Ground-state bootstrap of three planar rotors with antiferromagnetic coupling

The angles φⱼ have period 2π, and nⱼ = −i ∂/∂φⱼ has no cut-off. H = 0.5n₁² + 2n₂² + n₃² + V, with
  V = 4 cos(φ₁ − φ₃) + 4 cos(φ₂ − φ₃) + 4 cos 3φ₁ + 4 cos 3φ₂ + 4 cos 3φ₃.
Bound the ground energy E₀ on both sides.

Bounds are rounded outwards (lower ones down, upper ones up). Gaps and growth factors come from the printed numbers.

The ground state is invariant under (φ₁, φ₂, φ₃) → (−φ₁, −φ₂, −φ₃). For an angle θ, write i[H, θ] = 2κm with [θ, m] = i, and V′ = i[m, V]. The stationarity of m sin tθ is the recursion 2κt⟨m cos tθ m⟩ = ⟨V′ sin tθ⟩ − ½κt³⟨cos tθ⟩. For instance, at t = 1:
  θ = 3φ₁: κ = 4.5, m = (1/3)n₁, V′ = (−4 sin(φ₁ − φ₃) − 12 sin 3φ₁)/3
    ⟨m cos θ m⟩ = (−24 − 27⟨cos 3φ₁⟩ − 8⟨cos(2φ₁ + φ₃)⟩ + 8⟨cos(4φ₁ − φ₃)⟩ + 24⟨cos 6φ₁⟩)/108
  θ = φ₁ − φ₃: κ = 1.5, m = (n₁ − 2n₃)/3, V′ = (−12 sin(φ₁ − φ₃) − 8 sin(φ₂ − φ₃) − 12 sin 3φ₁ + 24 sin 3φ₃)/3
    ⟨m cos θ m⟩ = (−24 − 9⟨cos(φ₁ − φ₃)⟩ − 16⟨cos(φ₁ − φ₂)⟩ − 24⟨cos(2φ₁ + φ₃)⟩ − 48⟨cos(φ₁ + 2φ₃)⟩ + 24⟨cos(2φ₁ − 2φ₃)⟩ + 16⟨cos(φ₁ + φ₂ − 2φ₃)⟩ + 24⟨cos(4φ₁ − φ₃)⟩ + 48⟨cos(φ₁ − 4φ₃)⟩)/36
  θ = 3φ₂: κ = 18, m = (1/3)n₂, V′ = (−4 sin(φ₂ − φ₃) − 12 sin 3φ₂)/3
    ⟨m cos θ m⟩ = (−6 − 27⟨cos 3φ₂⟩ − 2⟨cos(2φ₂ + φ₃)⟩ + 2⟨cos(4φ₂ − φ₃)⟩ + 6⟨cos 6φ₂⟩)/108

For a real periodic F, H is the local energy ε = (H exp F)/exp F plus a positive form in the operators ∂ⱼ − ∂ⱼF. Take
  F = −0.61 cos(φ₁ − φ₃) − 0.44 cos(φ₂ − φ₃) − 0.51 cos 3φ₁ − 0.18 cos 3φ₂ − 0.29 cos 3φ₃
  ∂₁F = 0.61 sin(φ₁ − φ₃) + 1.53 sin 3φ₁
  ∂₂F = 0.44 sin(φ₂ − φ₃) + 0.54 sin 3φ₂
  ∂₃F = −0.61 sin(φ₁ − φ₃) − 0.44 sin(φ₂ − φ₃) + 0.87 sin 3φ₃
  ε = −1.82475 + 3.085 cos(φ₁ − φ₃) − 0.2684 cos(φ₁ − φ₂) + 2.68 cos(φ₂ − φ₃) + 1.705 cos 3φ₁ − 0.46665 cos(2φ₁ + φ₃) − 0.5307 cos(φ₁ + 2φ₃) + 0.76 cos 3φ₂ − 0.4752 cos(2φ₂ + φ₃) − 0.3828 cos(φ₂ + 2φ₃) + 1.39 cos 3φ₃ + 0.279075 cos(2φ₁ − 2φ₃) + 0.2684 cos(φ₁ + φ₂ − 2φ₃) + 0.2904 cos(2φ₂ − 2φ₃) + 0.46665 cos(4φ₁ − φ₃) + 0.5307 cos(φ₁ − 4φ₃) + 0.4752 cos(4φ₂ − φ₃) + 0.3828 cos(φ₂ − 4φ₃) + 0.585225 cos 6φ₁ + 0.2916 cos 6φ₂ + 0.37845 cos 6φ₃
A sum of squares proves ε ≥ −8.6, so E₀ ≥ −8.6.

At level L, an operator O combines products of up to L of V's exponentials, and of up to L − 1 with one nⱼ. Every state has ⟨O†O⟩ ≥ 0, and the ground state is stationary and has ⟨O†[H, O]⟩ ≥ 0 too. The least and greatest ⟨H⟩ that they allow bound E₀, by exactly checked semidefinite duals. The gap is from the lower bound to the best trial energy, relative to the energy gained from V, −E₀ ≈ 6.64.

L | operators | lower, from ⟨O†O⟩ alone | lower | upper | gap | seconds
1 | 14 | −10.21 | −9.37 | none | 0.41 | 0.1
2 | 94 | −6.76 | −6.678 | 3.25 | 0.0056 | 61

Trial states give E₀ ≤ −6.15 (a product state) and E₀ ≤ −6.641 (all |nⱼ| ≤ 13). With constraints left out at level 2:

restriction | lower | distance from the best trial energy grows by
⟨O†[H, O]⟩ ≥ 0 only at level 1, stationarity kept | −6.733 | ×2.5
no new operator uses φ₁ − φ₃ | −6.93 | ×7.8
no new operator uses 3φ₂ | −6.81 | ×4.6

The constraints bound other means too. The last two columns are uncertified.

mean of | certified at level 2, with ⟨H⟩ ≤ the trial energy | an optimum of ⟨O†O⟩ ≥ 0 at level 1 | product state
cos(φ₁ − φ₃) | [−0.708, −0.659] | −0.87 | −0.66
cos(φ₂ − φ₃) | [−0.684, −0.628] | −0.79 | −0.59

Second-order perturbation theory gives −11.11, which is provably too low. The harmonic approximation min V + ½Σω, with min V ≈ −16.852 and ω ≈ 6.11, 8.60, 12.32, gives −3.337, which is provably too high.